A local average in the hard-core lattice gas on the bilayer triangular lattice

The infinite bilayer triangular lattice has sites A and B in each cell (x,y). The bonds are A–A(1,0), A–A(0,1), A–A(1,−1), A–B, B–B(1,0), B–B(0,1), B–B(1,−1) and their translates, where a bare letter means cell 0. Each site holds n = 0 or 1 particles. The Boltzmann weight has a factor (1 − nᵢnⱼ) for each bond and (1/2)^nᵢ for each site. Bound ⟨nᵢ⟩ on site B, averaged over the lattice's symmetries, in any periodic Gibbs state.

Bounds are rounded outwards (lower ones down, upper ones up), and the gaps between them come from the printed numbers.

Averaging over lattice symmetries keeps a state Gibbs. In a Gibbs state any finite set of free sites has Boltzmann probabilities given its boundary (the Dobrushin–Lanford–Ruelle equations), but the boundary's distribution is unknown. So any quantity's average lies between its least and greatest conditional mean, and terms that average to zero by symmetry may be added to it first. The tables give these conditional means, with one boundary state for each distinct row of means, and in each ⟨X⟩ is the wanted average. Boundary states that break an exclusion, or leave the free sites no allowed state, cannot occur and are left out.

Let site 0 = A be free, with the boundary 1 = A(1,0), 2 = A(−1,0), 3 = A(0,1), 4 = A(0,−1), 5 = A(1,−1), 6 = A(−1,1), 7 = B. Take X = n₀, Y = (n₁ + n₂ + n₃ + n₄ + n₅ + n₆ + n₇)/7 and V = (n₁ + n₂ + n₃ + n₄ + n₅ + n₆)/6. By symmetry ⟨X⟩ = ⟨Y⟩ and ⟨X⟩ = ⟨V⟩.
boundary | odds 0:1 | X | Y | V | X − (7/10)(X − Y) | X − (2/5)(X − V)
0000000 | 2:1 | 1/3 | 0 | 0 | 1/10 | 1/5
0000001 | 1:0 | 0 | 1/7 | 0 | 1/10 | 0
0000010 | 1:0 | 0 | 1/7 | 1/6 | 1/10 | 0.067
0000011 | 1:0 | 0 | 2/7 | 1/6 | 0.200 | 0.067
0000110 | 1:0 | 0 | 2/7 | 1/3 | 0.200 | 0.133
0000111 | 1:0 | 0 | 3/7 | 1/3 | 0.300 | 0.133
0110100 | 1:0 | 0 | 3/7 | 1/2 | 0.300 | 1/5
0110101 | 1:0 | 0 | 4/7 | 1/2 | 0.400 | 1/5
X − (7/10)(X − Y) is least at 0000000, 0000001 and 0000010, so ⟨X⟩ ≥ 1/10. X − (2/5)(X − V) is greatest at 0000000, 0110100 and 0110101, so ⟨X⟩ ≤ 1/5.

Using every such identity gives a linear program for the boundary states' probabilities. Each row below adds one set of free sites, which replaces any that it contains. Gaps are relative to |⟨nᵢ⟩|, which is 0.127 at the last row's midpoint.
region added | unknowns | ⟨nᵢ⟩ ≥ | ⟨nᵢ⟩ ≤ | gap | time
each single site | 10 | 0.100 | 0.200 | 79% | 0.02 s
A, A(0,1) | 50 | 0.100 | 0.140 | 31% | 0.03 s
A, B | 69 | 0.100 | 0.140 | 31% | 0.07 s
A, A(1,0), A(0,1) | 79 | 0.100 | 0.136 | 28% | 0.09 s
A, A(0,1), A(0,2) | 271 | 0.114 | 0.134 | 16% | 0.4 s
A(1,−1), A, A(1,0), A(0,1) | 427 | 0.121 | 0.133 | 9.4% | 0.5 s

In row 4, the range is [0.000, 0.201] from one region and its own symmetries alone, [0.100, 0.158] with identities between single sites and [0.100, 0.138] with those between pairs. The largest shifts, in total variation, that each neighbour alone can cause in a site's distribution sum to as much as 7×1/3 ≈ 2.33, so Dobrushin's criterion does not apply. With the weight (1/2)^(nᵢ) changed to w^(nᵢ), row 4 gives [0.076, 0.089] at w = 1/5, [0.090, 0.114] at w = 1/3, [0.105, 0.153] at w = 2/3 and [0.108, 0.165] at w = 4/5.